Ground state of 3 logarithmic charges on the interval (−2, 3) beside 3 fixed charges

3 classical unit charges move on the interval (−2, 3), with the pair energy −ln|x − x′|. Each also has the energy U(x) = −(1/2) ln|x + 2| − 2 ln|x| − 2 ln|x − 3|, from a charge 1/2 fixed at −2, a charge 2 fixed at 0 and a charge 2 fixed at 3. Find the lowest energy E₀, and how many charges lie on each side of 0.

Bounds, including the cost of any other n, are rounded outwards (lower ones down, upper ones up). Gaps come from the printed bounds.

With the order fixed, and the number n of charges left of 0, every term is convex, so the energy lies above its tangent plane and a stationary point is that sector's minimum. Following Stieltjes, let y = Π(x − x_i). The force on x_i from the other mobile charges is y″/(2y′), and must equal U′ = −(1/2)/(x + 2) − 2/x − 2/(x − 3). So (x³ − x² − 6x)y″ + (9x² + x − 24)y′ vanishes at all 3 zeros of y, and is a multiple of y. The leading power fixes the factor as 33x + λ, with λ still free.

Moving 33xy to the left leaves a tridiagonal eigenvalue problem for λ:
1 ↦ −33x
x ↦ −24x² + x − 24
x² ↦ −13x³ − 60x
x³ ↦ −3x³ − 108x²
The leading minors of λ minus this matrix, by the three-term recursion, are
λ
λ² − λ − 792
λ³ − λ² − 2232λ
λ⁴ + 2λ³ − 3639λ² − 5292λ + 1111968

The last has 4 real roots. Each gives a y with a different n, as isolating its zeros in interval arithmetic shows, so every sector is covered. Σx and E use the unrounded zeros.
λ | Σx | zeros | n | E, at least
−57.694 | −4.207 | −1.896, −1.478, −0.833 | 3 | −7.9288
−19.143 | −1.242 | −1.855, −1.264, 1.877 | 2 | −10.750427
17.586 | 1.584 | −1.767, 1.199, 2.151 | 1 | −9.9745
57.251 | 4.635 | 0.763, 1.554, 2.318 | 0 | −5.4160
Each sector attains its E, so −10.750427 ≤ E₀ ≤ −10.750426, with n = 2. Any other n costs at least 0.77 more. For n = 2, y ≈ x³ + 1.242x² − 3.510x − 4.400.

Cluster bounds, for comparison. Averaging over all subsets of m charges, E is 6/(m(m − 1)) times the mean energy of a subset in the weaker field tU, with t = (m − 1)/2. The same equation gives a subset's minimum. The last column is the gap per pair, relative to the unit coupling.
m | t | best positions | minimum | factor | lower bound | gap
2 | 1/2 | −1.763, 1.861 | −4.14455 | 3 | −12.434 | 56%